Error bounds on the dipole moment μ_z of fulminate

Fulminate, CNO⁻, is linear, in the order C–N–O along z. It has C–N = 1.19 Å and N–O = 1.25 Å. Ĥ is the Coulomb Hamiltonian of 16 electrons (6 more are frozen) in 11 orbitals: 4σ² 5σ² 6σ² 1π⁴ 7σ² 2π⁴ of Hartree–Fock (RHF) in aug-cc-pVDZ, and the lowest 3 of the 4 virtual combinations closest to the STO-3G space. Its rounded integrals define a finite-basis problem, not the continuum one. Energies are in mEh, with totals counted from E(RHF) = −167.115 Eh. The Fock levels are 4σ −1214 (54% on O), 5σ −933 (50% on N), 6σ −489 (71% on O), 1π −391 (48% on N), 7σ −250 (94% on C), 2π −146 (51% on O), 3π 547 (57% on C) and 8σ 782. Percentages are uncertified weights of orbitals on atoms and, below, of vectors in excitations i → a of the RHF determinant (only the largest are listed).

ψ is the lowest of 2377 ¹A₁ states (in C₂v), and A is the dipole moment μ_z, Σqz over all charges q, about the centre of nuclear charge (in D). Operators are projected on these states. Enclose ⟨A⟩ in ψ from the means E, a and standard deviations σ, Δ of Ĥ, A in trial states φ: Ritz vectors in the Hartree–Fock determinant's Krylov spaces. A sharp floor under the second level may be used. Bounds are rounded outwards. Widths are taken from the printed bounds; other table entries, intermediate steps and diagnostics use unrounded values.

As an exception, ratios quoted in the text come from the printed numbers. Bounds on sin θ are rounded up, and the worst-case cos θ down.

The one-electron matrix of A has the rounded eigenvalues −6.96, −5.3 (×2), −3.55, −0.12, 0.76 (×2), 3.49, 6.29 (×2), 8.66, and the frozen electrons add 3.35. Filling the unrounded ones from either end with 8 pairs gives A₋ = −29.2 ≤ A ≤ A₊ = 48.5. Shell by shell, RHF gives 3.346 (frozen electrons) − 2×2.557 (4σ) + 2×1.559 (5σ) − 2×4.272 (6σ) − 4×1.407 (1π) + 2×7.911 (7σ) − 4×0.504 (2π) ≈ 0.98. The determinant's Δ² = 4×3.36² (2π → 3π) + 2×2.13² (6σ → 8σ) + 2×1.63² (7σ → 8σ) + 2×0.886² (5σ → 8σ) + 4×0.399² (1π → 3π) + … ≈ 7.88², and its σ² = 459² is 24% 2π² → 3π², 14% 1π² → 3π² and 8.6% 1π 2π → 3π². The second ¹A₁ level (92% 2π → 3π), rounded down, is β = 209. A verified Cholesky factorization of Ĥ − β plus a rank-one term proves that only ψ lies below it (this step needs the whole matrix, and is not timed below).

Write ψ = φ cos θ + χ sin θ, with χ ⊥ φ. Any admixture of levels above β adds to the spread of φ's energy, so (Temple, Eckart) tan θ ≤ σ/(β − E), which for Krylov 2 is 210.9/(209 + 105.2): at worst, sin θ = 0.558 and cos θ = 0.8298. If B ⪰ 0 has mean b in φ, Cauchy–Schwarz gives ⟨B⟩ ≥ ⟨ψ|B|φ⟩²/b ≥ (b cos θ − Δ sin θ)²/b for a positive bracket (Weinhold). Here a = 1.11 and Δ = 6.731. For B = A + 29.2 the bracket is 30.31×0.8298 − 6.731×0.558 = 21.40, so ⟨A⟩ ≥ −29.2 + 21.40²/30.31 ≈ −14.1. For B = 48.5 − A the bracket is 47.39×0.8298 − 6.731×0.558 = 35.57, so ⟨A⟩ ≤ 48.5 − 35.57²/47.39 ≈ 22.

The same steps for each trial state, with the milliseconds taken to find it, give:
φ | dimension | ms | E | σ | a | Δ | sin θ ≤ | lower | upper
RHF | 1 | <0.1 | 0.0 | 459 | 0.98 | 7.88 | 0.910 | −28.3 | 45.2
Krylov 2 | 2 | 12 | −105.2 | 211 | 1.11 | 6.73 | 0.558 | −14.1 | 21.8
Krylov 4 | 4 | 24 | −124.8 | 73.1 | 1.28 | 6.28 | 0.214 | −2.7 | 6.1
Krylov 6 | 6 | 34 | −126.8 | 35.3 | 1.39 | 6.27 | 0.105 | −0.3 | 3.3
Krylov 8 | 8 | 46 | −127.4 | 19.6 | 1.49 | 6.31 | 0.0583 | 0.6 | 2.4
Krylov 12 | 12 | 67 | −127.6 | 3.19 | 1.56 | 6.34 | 0.00947 | 1.43 | 1.69
Krylov 16 | 16 | 88 | −127.6 | 0.580 | 1.567 | 6.34 | 0.00173 | 1.545 | 1.590
Krylov 24 | 24 | 130 | −127.6 | 0.00602 | 1.56824 | 6.34 | 1.79×10⁻⁵ | 1.56801 | 1.56848

The RHF value, 0.984384, is first excluded by Krylov 12, and Krylov 24 proves that correlation in this space raises ⟨A⟩ by 0.58362 to 0.58410 D. ⟨A⟩ is positive, as Krylov 8 is the first to prove. The width at Krylov 24 is 0.080% of 0.584, the distance from RHF's 0.984 to the uncertified true 1.568.

Diagonalization (uncertified) gives E₀ = −127.57 and ⟨A⟩ = 1.568237, and locates the slack. For some of the trial states, the table compares the bound on sin θ that an exact E₀ would allow with the true value, and then shows what the error χ is made of and how much it changes ⟨A⟩:
φ | E − E₀ | Eckart's √((E − E₀)/(β − E₀)) | true sin θ | χ | cosine of χ and (A − a)φ | linear term, sin 2θ ⟨χ, Aφ⟩ | ⟨A⟩ − a
Krylov 2 | 22 | 0.26 | 0.14 | 52% doubles | 0.25 | 0.47 | 0.46
Krylov 4 | 2.7 | 0.090 | 0.060 | 57% singles | 0.38 | 0.29 | 0.29
Krylov 6 | 0.73 | 0.047 | 0.033 | 66% singles | 0.42 | 0.18 | 0.18
Krylov 8 | 0.18 | 0.024 | 0.015 | 62% singles | 0.40 | 0.076 | 0.077
Krylov 12 | 0.0043 | 0.0036 | 0.0021 | 57% doubles | 0.22 | 0.0059 | 0.0059

At Krylov 4, the bound on sin θ is 3.6 times the truth: it allows for an error only 337 above E₀, while the root-mean-square excitation is 1210.

With Krylov 24's sin θ ≤ 1.79×10⁻⁵, other observables are bounded too:
observable | range | RHF | a | Δ | lower | upper
quadrupole moment Θ_zz, ½Σq(3z² − r²) over all charges q, about the centre of nuclear charge (in ea₀²) | [−33.3, 18.1] | −8.8261 | −8.95043 | 5.56 | −8.95063 | −8.95023
electric field gradient at O, Σq(3z² − r²)/r⁵ over all other charges q, about that nucleus (in a.u.) | [−9.2, 7.7] | 2.7814 | 2.48610 | 3.30 | 2.48597 | 2.48622

Varying C–N, with new orbitals, Krylov 24 gives:
C–N | β − E | σ | sin θ ≤ | range | a | Δ | lower | upper
1.00 Å | 453 | 0.00146 | 3.24×10⁻⁶ | [−28.7, 44.6] | 1.251701 | 5.84 | 1.251663 | 1.251740
1.19 Å | 337 | 0.00602 | 1.79×10⁻⁵ | [−29.2, 48.5] | 1.56824 | 6.34 | 1.56801 | 1.56848
1.40 Å | 251 | 0.0393 | 0.000157 | [−27.5, 55.1] | 1.8586 | 6.82 | 1.8564 | 1.8608
1.60 Å | 196 | 0.160 | 0.000820 | [−26.6, 61] | 2.197 | 7.10 | 2.185 | 2.209
1.90 Å | 139 | 0.760 | 0.00547 | [−27.8, 67.7] | 2.89 | 7.38 | 2.81 | 2.98

So ⟨A⟩ rises at each step from 1.00 Å to 1.90 Å.